The vertical singlet–triplet gap of 3-chlorophenol, by partitioning

3-Chlorophenol, C₆H₅ClO, is the planar ring C(OH)–CH–C(Cl)–CH–CH–CH, numbered 1 to 6 in that order, with O7 on C1 and Cl8 on C3. The ring atoms lie on a circle in the yz plane, with z pointing from its centre to C1 and numbers increasing from +z towards +y, and outside bonds are radial (120° angles within substituents, O–H turned towards the next ring atom). It has C1–C2 = 1.41, C2–C3 = 1.40, C3–C4 = 1.40, C4–C5 = 1.40, C5–C6 = 1.40, C6–C1 = 1.40, C1–O7 = 1.35, C3–Cl8 = 1.75, O–H = 0.97 and C–H = 1.09 Å. Ĥ is the Coulomb Hamiltonian of 10 π electrons (56 more are frozen) in 8 orbitals: π₁² π₂² π₃² π₄² π₅² of Hartree–Fock (RHF) in cc-pVDZ, and the 3 virtual π combinations closest to the STO-3G space. Its rounded integrals define a finite-basis problem, not the continuum one. Energies are in mEh, with totals counted from E(RHF) = −764.502 Eh. The Fock levels are π₁ −600 (60% on O7), π₂ −528 (38% on Cl8), π₃ −456 (47% on Cl8), π₄ −344 (35% on C2), π₅ −320 (31% on C4), π₆ 216 (28% on C3), π₇ 231 (35% on C1) and π₈ 446 (18% each on C1 and C6). Percentages are uncertified weights of orbitals on atoms and, below, of vectors in excitations i → a of the RHF determinant (only the largest are listed). The active orbitals are then relaxed to minimize the mean energy of the two states below (CASSCF), and keep their names.

Bound G = E(triplet) − E(singlet) between the lowest states of each spin in these orbitals (labels in Cs), from growing sets of perturbatively selected configurations. Bounds are rounded outwards. Widths are taken from the printed bounds; other table entries, intermediate steps and diagnostics use unrounded values.

As an exception, the bounds on G come from the printed bounds on the two energies. The Ritz bound U is rounded up.

Each set starts from the heaviest configuration in its spin's lowest state, as found by an untimed diagonalization. The kept configurations give a Ritz bound U, with residual r. Replacing Ĥ's block among the others by anything smaller gives a lower bound, as a small Schur complement. Two choices are a flat floor q, and a scaled diagonal U + κ(D − U), with D each configuration's mean energy. The best q and κ are found from that whole block, and proved by Cholesky factorizations. For small r, the scaled bound is usually about U − e₂/κ, where e₂ = Σr²/(D − U) is the second-order correction.

The singlet (1176 ¹A′ states) starts from RHF's occupations. Its largest second-order terms are 14.6 (π₄ π₅ → π₆ π₇), 8.77 (π₄² → π₆²) and 8.56 (π₅² → π₇²). With a residual norm of 222.07 and q = 108, the flat bound is 55.13 − √(52.87² + 222.07²) ≈ −173.2.
kept | ms | U | ‖r‖ | q | flat bound | e₂ | κ | scaled bound | state that limits κ
1 | 970 | 2.3 | 222 | 108 | −173.2 | 66.5 | 0.22 | −149.9 | 34% π₅ → π₆
6 | 850 | −28.5 | 185 | 108 | −169.0 | 33.4 | 0.27 | −126.3 | 32% π₅ → π₆
23 | 950 | −47.9 | 144 | 119 | −146.4 | 18.3 | 0.32 | −103.0 | 30% π₅ → π₆
81 | 950 | −64.7 | 86.0 | 215 | −98.2 | 5.07 | 0.51 | −75.9 | 40% π₅ → π₆
222 | 920 | −69.5 | 46.3 | 367 | −75.9 | 1.16 | 0.60 | −71.8 | 3.8% π₁² π₄ π₅ → π₆² π₇²
529 | 1900 | −70.88 | 18.9 | 393 | −71.82 | 0.169 | 0.66 | −71.16 | 5.9% π₁ π₂ π₃ → π₆ π₇²
With 222 kept, the scaled bound is 0.71 under the uncertified −71.086, and the flat one 4.8. Plain U − e₂ is no bound: with 1 kept it gives −64.2, above that −71.086.

The triplet (1512 ³A′ states) starts from π₄ → π₆. Left outside is a state that is 77% π₅ → π₇, too low for a useful κ. With a residual norm of 223.09 and q = 89, the flat bound is 136.73 − √(47.73² + 223.09²) ≈ −91.5.
kept | ms | U | ‖r‖ | q | flat bound | e₂ | κ | scaled bound | state that limits κ
1 | 1000 | 184.5 | 223 | 89 | −91.5 | – | – | – | 77% π₅ → π₇
7 | 1800 | 159.6 | 232 | 189 | −60.6 | 85.7 | 0.08 | −48.4 | 27% π₃ → π₆
33 | 1900 | 105.6 | 170 | 228 | −23.8 | 28.6 | 0.27 | 20.3 | 26% π₄ π₅ → π₆ π₇
96 | 1600 | 84.0 | 121 | 307 | 20.7 | 11.4 | 0.41 | 54.5 | 15% π₄ π₅ → π₇²
273 | 1800 | 73.3 | 71.6 | 337 | 46.5 | 3.48 | 0.51 | 65.7 | 16% π₄ π₅ → π₇²
681 | 3500 | 69.40 | 28.2 | 362 | 65.63 | 0.417 | 0.64 | 68.69 | 9.4% π₁² π₄ π₅ → π₆² π₇²
With 273 kept, the scaled bound is 3.2 under the uncertified 68.907, and the flat one 22. Plain U − e₂ is no bound: with 7 kept it gives 73.9, above that 68.907. Ignoring the signs outside the kept 273, as Gershgorin's discs do, would cut κ from 0.51 to −0.92.

Row by row, with the better lower bound, G lies in [−93.8, 334.4], [−19.9, 285.9], [68.2, 208.6], [119.2, 159.9], [135.2, 145.1] and [139.57, 140.56]. The last is [3.797, 3.825] eV, with a width of 0.71% of the uncertified |G| = 140.0 mEh. In this space the singlet is lower, as row 3 is the first to show.